Cluster expansion of a lattice gas on the triangular lattice: how to share the energy among clusters

The infinite triangular lattice consists of the integer points (x, y), with metric R² = x² + xy + y². Each site has an occupation n = 0 or 1, and H = Σ V nᵢnⱼ + Σ W nᵢnⱼnₖ − Σ μ nᵢ, counting each pair once, with couplings labelled by symmetry class. W₁ acts on every image of the equilateral triangle (0,0), (1,0), (0,1) (2 per site). W₂ acts on every image of the triangle (0,0), (1,0), (1,1) (6 per site).

class | R² | example | pairs per site
1 | 1 | (0,0) to (1,0) | 3
2 | 3 | (0,0) to (1,1) | 3
3 | 4 | (0,0) to (2,0) | 3

Bound the ground-state energy per site, E₀, for (V₁, V₂, V₃, W₁, W₂, μ) = (6, 3, 3, −1, −1, 29), (3, 1, 1, 1, 1, 16) and (3, 1, 1, −1, 1, 23).

Lower bounds given as decimals are rounded down. Gaps come from the printed bounds.

With spatial averages θ = ⟨n⟩, P = ⟨nᵢnⱼ⟩ and T = ⟨nᵢnⱼnₖ⟩, the energy per site is E = 3V₁P₁ + 3V₂P₂ + 3V₃P₃ + 2W₁T₁ + 6W₂T₂ − μθ. If a cluster's energy ε averages to E over its symmetry images, then E₀ ≥ min ε. Equal shares divide each coefficient by the number of such terms in the cluster. Optimized shares, from a linear program, move weight between terms that are congruent under the lattice's symmetries. Consistent marginals also allow differences of congruent products that are not in H, which average to zero too. Every bound is checked exactly on all states. The clusters need not be nested, and a site's letter also stands for its value.

sites | cluster | terms in θ, P₁, P₂, P₃, T₁, T₂ | states up to symmetry
7 | a (1,0), b (2,0), c (0,1), d (1,1), e (2,1), f (0,2), g (1,2) | 7, 12, 6, 3, 6, 12 | 26
8 | a (1,−1), b (0,0), c (1,0), d (2,0), e (−1,1), f (0,1), g (1,1), k (0,2) | 8, 13, 7, 6, 6, 12 | 84
10 | a (1,−1), b (2,−1), c (0,0), d (1,0), e (2,0), f (0,1), g (1,1), k (2,1), l (0,2), m (1,2) | 10, 19, 11, 8, 10, 22 | 312
13 | a (2,−1), b (0,0), c (1,0), d (2,0), e (3,0), f (0,1), g (1,1), k (2,1), l (−1,2), m (0,2), o (1,2), p (2,2), r (0,3) | 13, 24, 18, 15, 12, 30 | 828

The 7-site cluster can be checked by hand. The table below lists its states up to symmetry, with their sums of the terms in θ, P₁, P₂, P₃, T₁, T₂, and their energies.
For (6, 3, 3, −1, −1, 29), equal shares for (θ, P₁, P₂, P₃, T₁, T₂) are (−29/7, 3/2, 3/2, 3, −1/3, −1/2), which gives ε₁ ≥ −194/21. Adding −(23/84)(a + b + c + e + f + g) + (23/14)d + (1/3)(ab + ac + be + cf + eg + fg) − (1/3)(ad + bd + cd + de + df + dg) − (1/6)(abc + abe + acf + beg + cfg + efg) + (1/6)(ade + adf + bcd + bdg + cdg + def), which averages to 0, gives ε₁′ ≥ −35/4.
For (3, 1, 1, 1, 1, 16), equal shares are (−16/7, 3/4, 1/2, 1, 1/3, 1/2), which gives ε₂ ≥ −75/14. Adding (121/546)(a + b + c + e + f + g) − (121/91)d − (73/156)(ab + ac + be + cf + eg + fg) + (73/156)(ad + bd + cd + de + df + dg), which averages to 0, gives ε₂′ ≥ −61/13.
For (3, 1, 1, −1, 1, 23), equal shares are (−23/7, 3/4, 1/2, 1, −1/3, 1/2), which gives ε₃ ≥ −121/14. Adding (17/1260)(a + b + c + e + f + g) − (17/210)d − (1/90)(abc + abe + acf + beg + cfg + efg) + (1/90)(ade + adf + bcd + bdg + cdg + def), which averages to 0, gives ε₃′ ≥ −43/5.

abcdefg | sums of its terms | 42ε₁ | 12ε₁′ | 84ε₂ | 78ε₂′ | 84ε₃ | 180ε₃′
0000000 | 0, 0, 0, 0, 0, 0 | 0 | 0 | 0 | 0 | 0 | 0
0000001 | 1, 0, 0, 0, 0, 0 | −174 | −53 | −192 | −161 | −276 | −589
0000011 | 2, 1, 0, 0, 0, 0 | −285 | −84 | −321 | −300 | −489 | −1043
0000110 | 2, 0, 1, 0, 0, 0 | −285 | −88 | −342 | −283 | −510 | −1088
0000111 | 3, 2, 1, 0, 0, 1 | −354 | −105 | −366 | −361 | −618 | −1319
0001000 | 1, 0, 0, 0, 0, 0 | −174 | −30 | −192 | −282 | −276 | −606
0001001 | 2, 1, 0, 0, 0, 0 | −285 | −69 | −321 | −348 | −489 | −1060
0001011 | 3, 3, 0, 0, 1, 0 | −347 | −90 | −359 | −366 | −667 | −1439
0001110 | 3, 2, 1, 0, 0, 1 | −354 | −94 | −366 | −336 | −618 | −1332
0001111 | 4, 5, 1, 0, 2, 2 | −388 | −105 | −271 | −267 | −719 | −1548
0010100 | 2, 0, 0, 1, 0, 0 | −222 | −70 | −300 | −244 | −468 | −998
0010101 | 3, 1, 1, 1, 0, 0 | −270 | −83 | −387 | −344 | −639 | −1362
0010111 | 4, 3, 2, 1, 0, 2 | −297 | −90 | −327 | −344 | −663 | −1415
0011100 | 3, 2, 0, 1, 0, 0 | −270 | −72 | −366 | −336 | −618 | −1334
0011101 | 4, 4, 1, 1, 1, 1 | −290 | −79 | −320 | −276 | −712 | −1531
0011111 | 5, 7, 2, 1, 3, 4 | −303 | −84 | −99 | −90 | −687 | −1477
0110001 | 3, 0, 3, 0, 0, 0 | −333 | −105 | −450 | −366 | −702 | −1497
0110011 | 4, 2, 3, 1, 0, 1 | −276 | −86 | −390 | −366 | −726 | −1548
0110110 | 4, 2, 2, 2, 0, 0 | −192 | −60 | −390 | −366 | −726 | −1546
0110111 | 5, 4, 4, 2, 0, 3 | −177 | −57 | −246 | −288 | −666 | −1421
0111001 | 4, 3, 3, 0, 0, 3 | −381 | −105 | −327 | −246 | −663 | −1422
0111011 | 5, 6, 3, 1, 2, 4 | −289 | −80 | −148 | −99 | −680 | −1458
0111110 | 5, 6, 2, 2, 2, 2 | −184 | −50 | −190 | −138 | −722 | −1548
0111111 | 6, 9, 4, 2, 4, 7 | −176 | −49 | 157 | 165 | −571 | −1224
1110111 | 6, 6, 6, 3, 0, 6 | −36 | −18 | −18 | −132 | −522 | −1116
1111111 | 7, 12, 6, 3, 6, 12 | −42 | −12 | 588 | 546 | −336 | −720

For (6, 3, 3, −1, −1, 29), take particles only where x − y ≡ 0, 1 mod 5 (5-site cell). Its moments (θ, P₁, P₂, P₃, T₁, T₂) are (2/5, 2/15, 2/15, 1/15, 0, 1/15), so E₀ ≤ −39/5. The table gives a lowest state of each cluster under equal shares, and its lower bounds. Gaps, in brackets, are relative to the ordering energy (a uniformly random configuration’s energy minus this one’s), −13/2 + 39/5 = 13/10. An entry “same” repeats the bound to its left.

sites | lowest state | equal | optimized | marginals
7 | 0001111 | −194/21 (111%) | −35/4 (73%) | same
8 | 10011001 | −125/14 (87%) | −7.880 (6.2%) | −118/15 (5.1%)
10 | 1110000111 | −10.270 (190%) | −47/6 (2.6%) | −39/5
13 | 1100100010011 | −135/13 (199%) | −39/5 | same

So E₀ = −39/5. On 7 sites equal shares pick 0001111, which, averaged over the cluster's symmetries, gives ⟨d⟩ = 1 but ⟨a⟩ = 1/2, although these are congruent.

For (3, 1, 1, 1, 1, 16), take particles only at (2,−1), (−1,0), (0,0), (4,0), (5,0), (−1,1), (1,1), (2,1), (4,1), (1,2), (0,4), (0,5), with periods (3,3), (−3,6) (27-site 3√3×3√3 cell). Its moments are (4/9, 4/27, 5/27, 4/27, 2/27, 0), so E₀ ≤ −125/27. Gaps, in brackets, are relative to the ordering energy, −13/4 + 125/27 = 149/108.

sites | lowest state | equal | optimized | marginals
7 | 0110001 | −75/14 (53%) | −61/13 (4.5%) | same
8 | 10011001 | −43/7 (110%) | −155/33 (4.9%) | −61/13 (4.5%)
10 | 1110000111 | −5.865 (90%) | −61/13 (4.5%) | same
13 | 1100101010011 | −86/13 (144%) | −4.666 (2.6%) | −125/27

So E₀ = −125/27.

For (3, 1, 1, −1, 1, 23), take vacancies only where x − y ≡ 0, 1 mod 5 (5-site cell). Its moments are (3/5, 1/3, 1/3, 4/15, 1/5, 2/15), so E₀ ≤ −43/5. Gaps, in brackets, are relative to the ordering energy, −29/4 + 43/5 = 27/20.

sites | lowest state | equal | optimized | marginals
7 | 0110011 | −121/14 (3.2%) | −43/5 | same
8 | 11011011 | −10.196 (118%) | −241/28 (0.53%) | −43/5
10 | 1110001111 | −10.151 (115%) | −43/5 | same
13 | 1100101010011 | −135/13 (132%) | −43/5 | same

So E₀ = −43/5.

The linear programs for the two largest clusters took 0.2 s on 10 sites and 0.5 s on 13 sites.